Weighted Anderson clusters for a spin-½ Heisenberg strip with four sites and two triangles per cell

Each cell n ∈ ℤ has spins aₙ, bₙ, cₙ and dₙ of length ½ (ħ = 1), and

H = Σₙ [aₙ·bₙ + aₙ·cₙ + aₙ·aₙ₊₁ − 0.25 (bₙ·cₙ + bₙ·dₙ + cₙ·dₙ)].

Bound the ground-state energy per cell, e, by sharing each coupling among its copies in a finite cluster, equally and then optimally.

Gaps and percentage ranges come from the printed, rounded bounds, and the ranges are rounded outwards (lower ends down, upper ends up).

If the translates of K add up to H, then e is at least K's lowest level. All bounds are verified and rounded outwards. On the consecutive sites a₁, b₁, c₁, d₁, a₂ (written a₁…a₂), equal shares give

K = a₁·b₁ + a₁·c₁ + a₁·a₂ − (1/4) (b₁·c₁ + b₁·d₁ + c₁·d₁).

For total spin 3/2, with a₁ + b₁, a₁ + b₁ + c₁ and a₁ + b₁ + c₁ + d₁ of lengths (0, ½, 1), (1, ½, 1), (1, 3/2, 1) or (1, 3/2, 2), the matrix is [[−13/16, −5√3/12, −√6/12, −√10/8], [−5√3/12, 1/48, −√2/12, −√30/24], [−√6/12, −√2/12, 41/48, −√15/24], [−√10/8, −√30/24, −√15/24, −1/16]]. The sectors of K begin at −1.143 for total spin ½ (5 multiplets), −1.420 for 3/2 (4) and 0.5625 for 5/2 (1). So e ≥ −1.420.

On a₁…a₃, equal shares give

K = (1/2) (a₁·b₁ + a₂·b₂ + a₁·c₁ + a₂·c₂ + a₁·a₂ + a₂·a₃) − (1/8) (b₁·c₁ + b₂·c₂ + b₁·d₁ + b₂·d₂ + c₁·d₁ + c₂·d₂).

The sectors of K begin at −1.368 for total spin ½ (42 multiplets), −1.347 for 3/2 (48), −1.301 for 5/2 (27), −0.748 for 7/2 (8) and 0.5625 for 9/2 (1). So e ≥ −1.368.

The lowest multiplet has ⟨a₁·b₁⟩ = −0.47 and ⟨a₂·b₂⟩ = −0.39; ⟨a₁·c₁⟩ = −0.47 and ⟨a₂·c₂⟩ = −0.39; ⟨a₁·a₂⟩ = −0.24 and ⟨a₂·a₃⟩ = −0.41; ⟨b₁·d₁⟩ = 0.212 and ⟨b₂·d₂⟩ = 0.225; ⟨c₁·d₁⟩ = 0.212 and ⟨c₂·d₂⟩ = 0.225. To first order, moving part of a positive coupling to a copy with a higher mean, or of a negative coupling to a copy with a lower mean, raises the level, though the joint optimum need not follow this for every copy. Optimizing and rounding gives

K = 0.1 a₁·b₁ + 0.9 a₂·b₂ + 0.1 a₁·c₁ + 0.9 a₂·c₂ + 0.5 a₁·a₂ + 0.5 a₂·a₃ − 0.125 b₁·c₁ − 0.125 b₂·c₂ − 0.25 b₂·d₂ − 0.25 c₂·d₂.

The sectors of K begin at −1.336 for total spin ½, −1.336 for 3/2, −1.302 for 5/2, −1.206 for 7/2 and 0.5625 for 9/2. So e ≥ −1.336. These shares leave d₁ out altogether.

Matrix-product states of bond dimension χ give e ≤ −1.275 (χ = 2), −1.288 (χ = 4), −1.293 (χ = 8), −1.295 (χ = 16) and −1.296 (χ = 32 to 48). For 13 of the 30 clusters tried, picked by their results, the table has the lower bound with equal shares, that level's total spin, and the bound with optimized shares. A gap is the distance to −1.296 as a fraction of |e| ≈ 1.296.

cluster | spins | states | equal shares | total spin | gap | optimized | gap | time
a₁…a₂ | 5 | 32 | −1.420 | 3/2 | 9.6% | −1.420 | 9.6% | 0.01 s
a₁…b₂ | 6 | 64 | −1.493 | 1 | 15% | −1.419 | 9.5% | 0.03 s
a₁…c₂ | 7 | 128 | −1.407 | ½ | 8.6% | −1.406 | 8.5% | 0.03 s
a₁…d₂ | 8 | 256 | −1.406 | 0 | 8.5% | −1.406 | 8.5% | 0.02 s
a₁…a₃ | 9 | 512 | −1.368 | ½ | 5.6% | −1.336 | 3.1% | 0.1 s
a₁…b₃ | 10 | 1024 | −1.410 | 0 | 8.8% | −1.335 | 3.0% | 0.3 s
a₁…c₃ | 11 | 2048 | −1.348 | ½ | 4.0% | −1.327 | 2.4% | 0.4 s
b₁…d₃ | 11 | 2048 | −1.411 | 3/2 | 8.9% | −1.406 | 8.5% | 0.3 s
c₁…a₄ | 11 | 2048 | −1.371 | degenerate | 5.8% | −1.336 | 3.1% | 0.3 s
d₁…b₄ | 11 | 2048 | −1.410 | ½ | 8.8% | −1.335 | 3.0% | 1 s
a₁…d₃ | 12 | 4096 | −1.342 | 1 | 3.5% | −1.325 | 2.2% | 1 s
a₁…a₄ | 13 | 8192 | −1.341 | 3/2 | 3.5% | −1.318 | 1.7% | 3 s
a₁…b₄ | 14 | 16384 | −1.373 | 1 | 5.9% | −1.317 | 1.6% | 9 s

So −1.317 ≤ e ≤ −1.296. The lower bound comes from the row a₁…b₄, whose shares are listed below. Optimized, a₁…a₃ already beats the −1.341 of 13 spins with equal shares. The cluster b₁…d₃, which cuts a₁·b₁, a₁·c₁, a₁·a₂ on the left and a₃·a₄ on the right, leaves an optimized gap of 0.110, which is 3.5 times the 0.031 of a₁…c₃, which cuts a₀·a₁ on the left and a₃·a₄, b₃·d₃, c₃·d₃ on the right. On a₁…c₃ optimizing gains 0.021. With the rest kept equal, reweighting aₙ·bₙ, aₙ·cₙ and aₙ·aₙ₊₁ alone recovers 92% of the unrounded gain; bₙ·cₙ, bₙ·dₙ and cₙ·dₙ alone, 4% (separate gains need not add up).

On a₁…b₄, the rounded shares below, listed from left to right, prove e ≥ −1.317. At the optimum, some state of the lowest level gives all copies of a term one mean. The means are uncertified.

term | copies' means at equal shares | new shares | common mean at the optimum | trial state
aₙ·bₙ | −0.40, −0.39, −0.38, −0.66 | 0.12, 0.54, 0.33, 0.01 | −0.440 | −0.447
aₙ·cₙ | −0.52, −0.48, −0.48 | 0.12, 0.55, 0.33 | −0.444 | −0.447
aₙ·aₙ₊₁ | −0.26, −0.24, −0.27 | 0.36, 0.49, 0.15 | −0.261 | −0.230
bₙ·cₙ | 0.25, 0.25, 0.25 | −0.81, 0.38, 0.18 | 0.250 | 0.250
bₙ·dₙ | 0.22, 0.23, 0.23 | −0.05, −0.12, −0.08 | 0.219 | 0.218
cₙ·dₙ | 0.20, 0.21, 0.20 | −0.03, −0.14, −0.08 | 0.218 | 0.218

The classical energy is −0.9375, so fluctuations deepen it by 38.2 to 40.5%. Linear spin-wave theory gives −1.2514, above [−1.317, −1.296].